Rotational levels of ¹⁴N⁷⁹Br up to J = 80

For the ³Σ⁻ state of ¹⁴N⁷⁹Br, with electron spin ignored, let ρ = r/(1.794 Å) > 0 be the scaled bond length and z = 1 − 1/ρ. At rotational quantum number J, in cm⁻¹,

H_J = 0.4404(−d²/dρ² + J(J + 1)/ρ²) + V, V = 266400z² − 341000z³ − 319000z⁴ − 869000z⁵ + 9600000z⁶.

The constant B = 0.4404 belongs to the reduced mass 11.893 u. V was fitted to CCSD(T)/def2-TZVPP energies from 1.57 to 2.16 Å (rms error 5 cm⁻¹ about its unrounded minimum) and made to keep a single well outside that range; the rounded numbers define H_J.

Bound the lowest eigenvalue E(J) for J ≤ 80, and the rotational constant B₀ = 0.4404⟨1/ρ²⟩ of the J = 0 state. All claims are about this model, not about experiment.

Bounds, including the coefficients of linear ones, the range of B₀'s percentage change and any figure marked "at least", are rounded outwards (lower ones down, upper ones up). Gaps and percentages come from the printed numbers.

By Sturm's theorem V ≥ 185380(z − 0.00044)² − 0.12 for all z < 1. The right side is Kratzer's potential, 185380/ρ² − 370596.9/ρ + 185216.8. Its 1/ρ² term joins the centrifugal one, leaving a Coulomb problem at any J. With g = 185380/0.4404 = 420935.513 and n = ½ + √(g + (J + ½)²),

E(J) ≥ 185380·0.99956²·(1 − g/n²) − 0.12.

At J = 0, n = 649.295625 and E ≥ 285.1; at J = 80, n = 654.270421 and E ≥ 3086.7. The curve 184000z², also under V and with its own g = 417801.998, gives a lower bound β on the next level when n is raised by 1.

Trial functions ρ^p exp(−bρ) have rational moments. For J = 0 take p = 776 and b = 774, so that (1552 − k)⟨zᵏ⁺¹⟩ = (4 − 2k)⟨zᵏ⟩ + k⟨zᵏ⁻¹⟩ and ⟨z⟩ = 0.00258, ⟨z²⟩ = 0.000648069, ⟨z³⟩ = 3.326×10⁻⁶, ⟨z⁴⟩ = 1.25×10⁻⁶, ⟨z⁵⟩ = 5.36×10⁻⁹ and ⟨z⁶⟩ = 4.02×10⁻⁹. The kinetic energy is 0.4404·774²/1551 = 170.105 and ⟨V⟩ = 172.646 − 1.134 − 0.399 − 0.005 + 0.039. The sum ε, rounded up below, is an upper bound, and with the variance σ² Temple's lower bound is ε − σ²/(β − ε).

J | Kratzer's bound | p | b | ε | σ² | β | Temple's bound
0 | 285.1 | 776 | 774 | 341.26 | 193 | 851.1 | 340.87
20 | 469.3 | 774.5 | 772 | 525.28 | 194 | 1034.6 | 524.88
40 | 1002.2 | 772.1 | 768 | 1058.34 | 196 | 1565.5 | 1057.95
60 | 1878.0 | 768.7 | 762 | 1936.15 | 198 | 2437.9 | 1935.75
80 | 3086.7 | 762.26 | 752 | 3151.56 | 203 | 3641.9 | 3151.14

At J = 80 the gap between the bounds, relative to the rotational energy 2810, is 2.3% with Kratzer's curve (200 ms) and 0.015% with Temple's (70 ms, given β). Mixing in the powers ρ^(p−2) to ρ^(p+2) gives [3151.45118, 3151.45150], or 1.1×10⁻⁵% (5 ms, given β, p and b), and with ρ^(p−4) to ρ^(p+4) the gap is 3.6×10⁻⁸% (7 ms). Those nine functions give 341.156608 ≤ E(0) ≤ 341.156609, 525.175309 ≤ E(20) ≤ 525.175310, 1058.239949 ≤ E(40) ≤ 1058.239951, 1936.050270 ≤ E(60) ≤ 1936.050271 and 3151.451455 ≤ E(80) ≤ 3151.451456.

H_J is linear in λ = J(J + 1), so E is a minimum of linear functions and concave in λ. It lies above the chord from λ = 0 to 6480, and below the line given by the J = 0 trial function, whose ⟨1/ρ²⟩ is 1548²/(1552·1551). For all 81 values of J at once,

341.156 + 0.433687λ ≤ E(J) ≤ 341.26 + 0.438416λ.

At J = 40 (λ = 1640) this reads 1052.40268 ≤ E ≤ 1060.26224. The chord loses 5.8 there, against 56 for Kratzer's curve.

B₀ is the slope at λ = 0, so it lies between the slopes of the chords on either side. The operator is just as well defined for the unphysical λ = ±¼. Thirteen functions give E ≥ 341.046996487 at λ = −¼, E ≤ 341.156608334 at 0 and E ≥ 341.266220087 at ¼, so 0.43844701 ≤ B₀ ≤ 0.43844739. Zero-point motion thus changes the rotational constant of ¹⁴N⁷⁹Br by −0.4435% to −0.4433%. Dunham's first-order estimate, with ω = 2√(0.4404·266400) and a₁ = −341000/266400 − 2, is B + 3B²(1 + a₁)/ω = 0.4384634, too high by at least 1.6×10⁻⁵.

Concavity also makes the rigid rotor E(0) + B₀λ an upper bound. Its certified excess, beside the usual centrifugal estimate (0.4404²/266400)λ², is:

J | excess | estimate
20 | [0.12904, 0.12921] | 0.128428
40 | [1.96975, 1.97038] | 1.9582
60 | [9.8223, 9.8238] | 9.7526
80 | [30.8417, 30.8443] | 30.571

At J = 80 the estimate is too low by at least 0.27.

Gaps and ratios use the printed bounds unless stated. Intermediate decimals and uncertified values are each rounded from full precision.